Counting the bound states of a sech-type well on the line

(a) A particle on the line has H = −d²/dx² + V with V = −4 sech²x − sech⁴x (ħ²/2m = 1). How many levels E₀ < E₁ < … lie below the continuum among even states? Also enclose the highest of them.
(b) As in (a), with V = −8 sech²x − sech⁴x.
(c) As in (a), with V = −12 sech²x − sech⁴x.

Bounds are rounded outwards (lower ones down, upper ones up). Gaps and percentages come from the rounded numbers as printed.

(a) All levels below are those among even states. Put y = sech²x ∈ (0, 1], so that y′ = −2y tanh x, tanh²x = 1 − y and V = −4y − y². The continuum starts at 0, which is also the min–max value of any level that doesn't exist.

The Pöschl–Teller potential V₀ = −6y has levels eₙ = −(2 − 2n)² for n < 1, and a continuum from 0. Since
  V − V₀ = 2y − y² = y(2 − y) ≥ 0
min–max gives E₁ ≥ 0. So there is at most one level among even states.

The state ψ = (sech x)^a has ⟨yⁿ⁺¹⟩/⟨yⁿ⟩ = 2(a + n)/(2a + 2n + 1), and kinetic energy a²/(2a + 1). So ⟨H⟩ = a²/(2a + 1) − 8a/(2a + 1) − 4a(a + 1)/((2a + 1)(2a + 3)), which has a minimum near a = 1.84, and a = 2 gives E₀ ≤ 4/5 − 16/5 − 24/35 = −108/35 < −3.0857. That is below 0, so the count among even states is exactly one.

For real W(x), integrating ‖ψ′ + Wψ‖² by parts gives H = A†A + U, with A = d/dx + W and U = V + W′ − W². As A†A ≥ 0, E₀ ≥ inf U, and a number lies under U if the difference can be written with no negative term. With W = a tanh x, U = −a² + (a² + a − 4)y − y², and inf U is largest near a = 1.79. For W = (71/40) tanh x,
  W′ = 71y/40 and W² = 5041/1600 − 5041y/1600
  U = −5041/1600 + 1481y/1600 − y²
  U + 129/40 = 119/1600 + 1481y/1600 − y² = (1 − y)(119/1600 + y) ≥ 0
so E₀ ≥ −129/40 = −3.225.

So −3.2250 ≤ E₀ ≤ −3.0857, a gap of 4.5% of its binding energy. Numerically (uncertified) E₀ ≈ −3.09077. On the same scale the lower bound misses it by 4.3%, and the upper by 0.16%.

(b) Put y = sech²x ∈ (0, 1], so that y′ = −2y tanh x, tanh²x = 1 − y and V = −8y − y².

The Pöschl–Teller potential V₀ = −12y has levels eₙ = −(3 − 2n)² for n < 3/2, and a continuum from 0. Since
  V − V₀ = 4y − y² = y(4 − y) ≥ 0
min–max gives E₂ ≥ 0. So there are at most two levels among even states.

Take φ = (sech x)^(1/2) and the orthogonal χ = (y − 1/2)φ. Matrix elements are taken as (g, Hh) = ∫(g′h′ + Vgh). Averaging over the normalized φ², ⟨yⁿ⁺¹⟩/⟨yⁿ⟩ = (2n + 1)/(2(n + 1)), so ⟨y⟩ = 1/2, ⟨y²⟩ = 3/8, ⟨y³⟩ = 5/16 and ⟨y⁴⟩ = 35/128. Then
  (φ, Hφ) = ⟨1/4 − 33y/4 − y²⟩ = 1/4 − 33/8 − 3/8 = −17/4
  (φ, Hχ) = ⟨−1/8 + 43y/8 − 35y²/4 − y³⟩ = −1/8 + 43/16 − 105/32 − 5/16 = −33/32
  (χ, Hχ) = ⟨1/16 − 53y/16 + 61y²/4 − 53y³/4 − y⁴⟩ = 1/16 − 53/32 + 183/32 − 265/64 − 35/128 = −37/128
  ‖χ‖² = ⟨1/4 − y + y²⟩ = 1/4 − 1/2 + 3/8 = 1/8
The Ritz values solve (E + 17/4)(E + 37/16) = 1089/128, so E₀ ≤ −105/32 − √((31/32)² + 1089/128) < −6.3547 and E₁ ≤ −105/32 + √((31/32)² + 1089/128) < −0.2077. That is below 0, so the count among even states is exactly two.

The Pöschl–Teller potential V₀ = −3621y/400 has levels eₙ = −(51/20 − 2n)² for n < 51/40, and a continuum from 0. Since
  V − V₀ = 421y/400 − y² = y(421/400 − y) ≥ 0
min–max gives E₁ ≥ −121/400.

So −0.3025 ≤ E₁ ≤ −0.2077, a gap of 45% of its binding energy. Numerically (uncertified) E₁ ≈ −0.20877. On the same scale the lower bound misses it by 45%, and the upper by 0.51%.

(c) Put y = sech²x ∈ (0, 1], so that y′ = −2y tanh x, tanh²x = 1 − y and V = −12y − y².

The Pöschl–Teller potential V₀ = −20y has levels eₙ = −(4 − 2n)² for n < 2, and a continuum from 0. Since
  V − V₀ = 8y − y² = y(8 − y) ≥ 0
min–max gives E₂ ≥ 0. So there are at most two levels among even states.

Take φ = sech x and the orthogonal χ = (y − 2/3)φ. Averaging over the normalized φ², ⟨yⁿ⁺¹⟩/⟨yⁿ⟩ = 2(n + 1)/(2n + 3), so ⟨y⟩ = 2/3, ⟨y²⟩ = 8/15, ⟨y³⟩ = 16/35 and ⟨y⁴⟩ = 128/315. Then
  (φ, Hφ) = ⟨1 − 13y − y²⟩ = 1 − 26/3 − 8/15 = −41/5
  (φ, Hχ) = ⟨−2/3 + 35y/3 − 43y²/3 − y³⟩ = −2/3 + 70/9 − 344/45 − 16/35 = −104/105
  (χ, Hχ) = ⟨4/9 − 88y/9 + 257y²/9 − 59y³/3 − y⁴⟩ = 4/9 − 176/27 + 2056/135 − 944/105 − 128/315 = −76/315
  ‖χ‖² = ⟨4/9 − 4y/3 + y²⟩ = 4/9 − 8/9 + 8/15 = 4/45
The Ritz values solve (E + 41/5)(E + 19/7) = 2704/245, so E₀ ≤ −191/35 − √((96/35)² + 2704/245) = −191/35 − 4√29/5 < −9.765 and E₁ ≤ −191/35 + √((96/35)² + 2704/245) = 4√29/5 − 191/35 < −1.149. That is below 0, so the count among even states is exactly two.

The Pöschl–Teller potential V₀ = −32499y/2500 has levels eₙ = −(157/50 − 2n)² for n < 157/100, and a continuum from 0. Since
  V − V₀ + 1/500 = 1/500 + 2499y/2500 − y² = (1 − y)(1/2500 + y) + 1/625 ≥ 0
min–max gives E₁ ≥ −3249/2500 − 1/500 = −1627/1250.

So −1.302 ≤ E₁ ≤ −1.149, a gap of 13% of its binding energy. Numerically (uncertified) E₁ ≈ −1.1577. On the same scale the lower bound misses it by 12%, and the upper by 0.75%.